Beyond T2 with three-electron density matrices: guanidine (CH₅N₃), (6e, 6o)

The model geometry is C1, with these bond lengths in Å: C–N1 1.38; C–N2 1.39; C–N3 1.27; N1–H1 1.01; N1–H2 1.01; N2–H3 1.01; N2–H4 1.01; N3–H5 1.01. Angles: N2–C–N1 114°, N3–C–N1 119°, H1–N1–C 116°, H2–N1–C 112°, H3–N2–C 117°, H4–N2–C 116°, H5–N3–C 114°. Dihedrals: N2–C–N1–H1 32°, N3–C–N1–H1 −148°, H2–N1–C–N2 166°, H3–N2–C–N1 22°, H4–N2–C–N1 161°, H5–N3–C–N1 −175°. H is the Coulomb Hamiltonian of 6 electrons in the 6 natural orbitals of a singlet CASSCF/cc-pVDZ solution, with 13 inner orbitals kept full. This finite model is defined by its integrals in double precision, and its lower bounds say nothing about the continuum.

Orbitals (main atomic weights):
1: σ(C–N3); N3 2p 52%, C 2p 26%
2: σ(N3–H5); N3 2p 53%, H5 1s 36%
3: π(C–N3); N3 2p 67%, C 2p 28%
4: π*(C–N3); C 2p 50%, N3 2p 31%, non-valence 10%
5: σ*(N3–H5); H5 1s 42%, N3 2p 20%, N3 2s 19%
6: σ*(C–N3); N3 2p 37%, C 2s 22%, C 2p 18%

The determinant Φ with occupations |222000⟩ lies at −204.1435 hartree. E is H's lowest singlet eigenvalue, in millihartree (mEh) from there, and −E will be called the correlation energy. How much of the gap that the two-electron conditions leave do the four three-electron conditions close, and which of them matter?

Energy bounds are rounded outwards (lower ones down, upper ones up). The gaps and percentages that follow come from the printed numbers.

⟨H⟩ is linear in the one- and two-electron density matrices (the moments), so its minimum under conditions that every state obeys is a lower bound, here certified in interval arithmetic. The minimizing moments are called the optimum. With annihilators a, occupations n = a†a and their total N, ⟨B†B⟩ ≥ 0 for any linear combination B of monomials aa (D), a†a† (Q) or a†a (G). For aaa (T1) or a†aa (T2), the three-electron terms cancel in ⟨B†B + BB†⟩ ≥ 0. The moments are spin-invariant, and obey the sum rules ⟨X(N − 6)⟩ = ⟨XS_z⟩ = 0 for X = 1 or a†a.

Full CI (175 singlet functions) gives a state Ψ with the leading weights |222000⟩ 0.959, |220200⟩ 0.015, |121101⟩ 0.0050, |202020⟩ 0.0036, |121110⟩ 0.0033, |211101⟩ 0.0032. Ψ proves E ≤ −84.4556 and is numerically exact, so a lower bound's gap to that is its own slack. With two-electron moments alone:
conditions | E ≥ | gap | gap over −E | seconds
DQG | −88.25 | 3.7944 | 4.5% | 0.2
DQG+T1 | −85.725 | 1.2694 | 1.5% | 0.3
DQG+T1+T2 | −84.687 | 0.2314 | 0.27% | 2.0

T1 and T2 each ask only that a sum of two squares be positive. With three-electron moments as further unknowns, each square can be held positive alone: ⟨B†B⟩ ≥ 0 for B of type aaa (D3) and a†a†a† (Q3), which add up to T1, and a†aa (E3) and a†a†a (F3), which add up to T2. The sum rules, now also with X = a†a†aa, tie the 20 electron triples to the 15 pairs. The unknowns grow from 372 to 3,067, and the new conditions are matrices of these sizes.
operators | size
D3, Q3, spin 1/2 | 70
D3, Q3, spin 3/2 | 20
E3, F3, spin 1/2 | 216
E3, F3, spin 3/2 | 90

Each line below adds some of them to DQG+T1+T2. An eigenvalue is the least value of a condition's mean square over B with coefficients of norm 1, and the last column has those below −10⁻⁵ of the conditions left out, at the optimum found. That optimum is uncertified. Its three-electron moments do not enter ⟨H⟩ and need not be unique, so one violated inequality can sometimes be mended at no cost, even where the whole condition cannot.
added | E ≥ | gap over −E | share of the DQG+T1+T2 gap closed | seconds | eigenvalues
D3 and Q3 | −84.687 | 0.27% | 0% | 28 | E3 −0.0022, F3 −0.0023
E3 | −84.4673 | 0.014% | 95% | 27 | Q3 −0.00009, F3 −0.00013
F3 | −84.4679 | 0.015% | 95% | 27 | D3 −0.00005, E3 −0.00008
E3 and F3 | −84.4581 | 0.0030% | 99% | 30 | –
all four | −84.4581 | 0.0030% | 99% | 33 | –

With D3 and Q3, the optimum violates F3, for example on orbitals 1 [σ(C–N3)], 3 [π(C–N3)] and 4 [π*(C–N3)]. Take B₁ = a†₁↑a†₄↑a₃↓ and B₂ = a†₁↑a†₃↑a₄↓.
rounded mean of | Ψ | optimum
B₁†B₁ = (1−n₁↑)n₃↓(1−n₄↑) = n₃↓ − n₁↑n₃↓ − n₃↓n₄↑ + n₁↑n₃↓n₄↑ | 0.00478 | 0.00467
B₂†B₂ = (1−n₁↑)(1−n₃↑)n₄↓ | 0.00028 | 0.00002
B₁†B₂ = −(1−n₁↑)a†₃↑a†₃↓a₄↓a₄↑ | 0.00113 | 0.00050
In the last column the cross term's size exceeds the Cauchy–Schwarz limit √(0.00467×0.00002) = 0.00031. For B = B₁ − 7B₂, ⟨B†B⟩ = 0.00467 + 49×0.00002 − 14×0.00050 = −0.00135, against 0.00268 in Ψ. T2 lets this pass, because the optimum's ⟨BB†⟩ is about 46, which makes up for it. Imposing this 2×2 block alone gains next to nothing.

The optima can be compared with Ψ. In this selection, n with no arrow counts both spins, and S is an orbital's spin.
rounded mean of | Ψ | all four | DQG+T1+T2 | DQG
n₁ | 1.981 | 1.981 | 1.981 | 1.979
n₂ | 1.979 | 1.979 | 1.979 | 1.977
n₃ | 1.955 | 1.955 | 1.955 | 1.952
n₄ | 0.044 | 0.044 | 0.045 | 0.048
n₅ | 0.021 | 0.021 | 0.021 | 0.022
n₆ | 0.019 | 0.019 | 0.019 | 0.021
a†₄↑a†₄↓a₃↓a₃↑ | −0.123 | −0.123 | −0.123 | −0.128
a†₅↑a†₅↓a₂↓a₂↑ | −0.060 | −0.060 | −0.061 | −0.067
a†₆↑a†₆↓a₁↓a₁↑ | −0.036 | −0.036 | −0.037 | −0.041
S₃·S₄ | −0.008 | −0.008 | −0.008 | −0.007

So −84.4581 ≤ E ≤ −84.4556. The three-electron conditions divide the gap by about 0.2314/0.0025 = 93, for 17 times the run time.